24 spin-polarized electrons on Haldane's sphere at 2l = 40 with softened Coulomb repulsion in the n = 1 level

N = 24 spin-polarized electrons share the 41 orbitals of one Landau level on a sphere, a finite shell with l = 20. That is one flux quantum below the value 2l = (5/3) N + 1 of Jain's ν = 3/5 state. With n_m the number of pairs of angular momentum 2l − m (m odd), and Haldane's pseudopotentials V_m as coefficients,
H = 0.2433 n₁ + 0.2141 n₃ + 0.1922 n₅ + 0.1757 n₇ + 0.1631 n₉ + 0.1532 n₁₁ + 0.1454 n₁₃ + 0.139 n₁₅ + 0.1337 n₁₇ + 0.1294 n₁₉ + 0.1258 n₂₁ + 0.1227 n₂₃ + 0.1202 n₂₅ + 0.1181 n₂₇ + 0.1164 n₂₉ + 0.115 n₃₁ + 0.1139 n₃₃ + 0.1131 n₃₅ + 0.1125 n₃₇ + 0.1122 n₃₉.
These are the rounded values for 1/√(r² + 9) (in units of e²/εℓ) in the n = 1 Landau level, with r the chord in magnetic lengths ℓ and radius √19. There is no neutralizing background. Bound the ground-state energy E.

Bounds are rounded outwards (lower ones down, upper ones up), and the certificate's constant down. Gaps come from the printed numbers.

The 20 numbers n_m ≥ 0 sum to 276. Spread evenly over the pair states they give 44.429, the mean energy of all 1.5×10¹¹ states. The occupations 11100000011111111111100000000011111111100 of the L_z orbitals give E ≤ 43.993. An unrestricted determinant (2 s) gives E ≤ 43.960. Gaps to the best upper bound are given as shares of the 0.469 gained below that mean.

Minimizing ⟨H⟩ over mean n_m, under conditions that every state obeys, bounds E from below. The rank-k density multipole has the square G_k = 24 + 2 Σ R_k(m) n_m ≥ 0, where the 6j symbol in R_k(m) = 41(−1)^m{20 20 40−m; 20 20 k} makes it a polynomial in x = (40 − m)(41 − m)/840 − 1: R₁ = x, R₂ = (840 x² + x − 280)/559. The 17 holes form h_m = n_m − (7/41) w_m ≥ 0 pairs in a channel of w_m states, so n₁ ≥ 553/41, n₃ ≥ 525/41, n₅ ≥ 497/41 and so on.
With G₁ alone, the minimum 41.026 has n₁₁ ≈ 114.95 and n₁₃ ≈ 161.05, where R₁ ≈ 0.036, −0.100 and G₁ = 0. Dually, with rounded multipliers, every V_m ≥ 0.1511 + 0.0575 R₁, and Σ R_k n_m ≥ −12, so E ≥ 276·0.1511 − 12·0.0575 ≥ 41.013.
With G₁ and G₂ alone, the minimum 43.040 has n₇ ≈ 118.27, n₉ ≈ 89.64 and n₃₉ ≈ 68.09, where R₂ ≈ −0.331, −0.451, 0.993 and G₁ = G₂ = 0. Dually, again with rounded multipliers, every V_m ≥ 0.1596 + 0.0666 R₁ + 0.0191 R₂, so E ≥ 276·0.1596 − 12·0.0857 ≥ 43.021.
With G₁, …, G₃ alone, the minimum 43.741 has n₃ ≈ 0.976, n₅ ≈ 138.13, n₂₁ ≈ 60.14 and n₂₃ ≈ 76.75, where R₃ ≈ −0.243, −0.439, 0.413, 0.314 and G₁ = G₂ = G₃ = 0.
With G₁, …, G₄ alone, the minimum 43.863 has n₃ ≈ 51.17, n₅ ≈ 59.88, n₁₇ ≈ 133.60, n₂₃ ≈ 1.82 and n₃₉ ≈ 29.53, where R₄ ≈ −0.430, −0.300, −0.001, −0.427, 0.976 and G₁ = G₂ = G₃ = G₄ = 0.
Each row gives the bound, and the multipole that its minimum violates most, both from unrounded n_m.
conditions | E ≥ | gap | worst multipole | time
G_k, k ≤ 1 | 41.026 | 626% | G₂ = −247 | 1 ms
G_k, k ≤ 2 | 43.040 | 196% | G₃ = −255 | 2 ms
G_k, k ≤ 3 | 43.741 | 47% | G₄ = −168 | 3 ms
G_k, k ≤ 4 | 43.863 | 21% | G₅ = −147 | 3 ms
G_k, k ≤ 5 | 43.869 | 19% | G₉ = −66 | 4 ms
G_k, k ≤ 6 | 43.869 | 19% | G₉ = −66 | 4 ms
G_k, k ≤ 8 | 43.870 | 19% | G₉ = −48 | 6 ms
G_k, k ≤ 10 | 43.872 | 19% | G₁₅ = −44 | 7 ms
G_k, k ≤ 12 | 43.872 | 19% | G₁₅ = −43 | 9 ms
G_k, k ≤ 16 | 43.873 | 19% | G₁₈ = −36 | 20 ms
G_k, k ≤ 20 | 43.875 | 18% | G₂₄ = −8.9 | 50 ms
G_k, k ≤ 28 | 43.875 | 18% | G₃₃ = −6.6 | 0.1 s
G_k, k ≤ 40 | 43.875 | 18% | all ≥ 0 | 0.2 s
all G_k, holes | 43.876 | 18% | all ≥ 0 | 0.3 s
Onsager's choice, subtracting the potential's own multipole expansion, gives 43.867 (gap 20%).

A rounded certificate for the full linear program subtracts
0.035794 G₁ + 0.013222 G₂ + 0.003913 G₃ + 0.000797 G₄ + 0.000055 G₅ + 0.000026 G₉ + 0.000005 G₁₅ + 0.000035 G₁₈ + 0.000016 G₁₉ + 0.000004 G₂₀ + 0.000057 G₂₁ + 0.000041 G₂₂ + 0.000013 G₃₃ + 0.00012 h₁₃ + 0.000037 h₁₅ + 0.00003 h₂₇ + 0.000051 h₂₉ + 0.000007 h₃₁ + 0.000013 h₃₅
from H, leaving the constant −1.293638 and pair energies ≥ 0.163658. So E ≥ 276·0.163658 − 1.293638 ≥ 43.875. The best trial state's excess of 0.085 over that sits, by unrounded values, in G₂ (35%), G₁ (34%), G₃ (18%) and G₄ (6%), with the other 7% in smaller terms. The unrounded certificate, which isn't printed, proves the stronger 43.876.

For cubic O, O†O + OO† has no three-body part, so it constrains the n_m too. Its positivity for O = a†a†a† (T1: 55 blocks up to 7×7, 0.2 s) gives 43.878 (gap 17%). Adding O = a†a†a (T2: 59 blocks up to 20×20, 0.6 s) gives 43.887 (gap 16%). In all, 43.887 ≤ E ≤ 43.960, with the lower bound from the run with T2, whose own certificate isn't printed.

The mean n_m for m ≤ 19 at each optimum, and the structure factor from all the unrounded n_m (uncertified):
m | x | spread evenly | linear program | + T1, T2 | best trial
1 | 0.86 | 26.59 | 19.19 | 17.70 | 21.94
3 | 0.67 | 25.24 | 17.42 | 27.58 | 22.66
5 | 0.50 | 23.90 | 39.76 | 27.76 | 25.39
7 | 0.34 | 22.55 | 31.89 | 24.53 | 25.59
9 | 0.18 | 21.20 | 11.94 | 21.04 | 24.07
11 | 0.04 | 19.86 | 18.10 | 18.71 | 20.77
13 | −0.10 | 18.51 | 9.39 | 17.38 | 17.33
15 | −0.23 | 17.17 | 8.71 | 16.91 | 15.04
17 | −0.34 | 15.82 | 29.89 | 16.53 | 14.24
19 | −0.45 | 14.47 | 23.76 | 15.52 | 14.10
G_k/24 for k = 1, …, 12, linear program: 0, 0, 0, 0, 0, 2.99, 0.06, 0.24, 0, 0.72, 0.09, 1.19.
+ T1, T2: 0.00, 0.01, 0.03, 0.13, 0.57, 1.01, 0.77, 0.74, 0.69, 0.64, 0.58, 0.53.
Best trial: 0.03, 0.09, 0.16, 0.26, 1.12, 0.50, 0.44, 0.50, 0.56, 0.50, 0.52, 0.53.

Adding ⟨H⟩ ≤ 43.96 and extremizing each quantity proves that every ground state has 14.92 ≤ ⟨n₁⟩ ≤ 27.93, 14.92 ≤ ⟨n₃⟩ ≤ 37.73, 0.53 ≤ ⟨G₅⟩ ≤ 43.34 and G₁ ≤ 2.03. As L(L + 1) = 420 G₁, its angular momentum is L ≤ 28, out of a possible 204.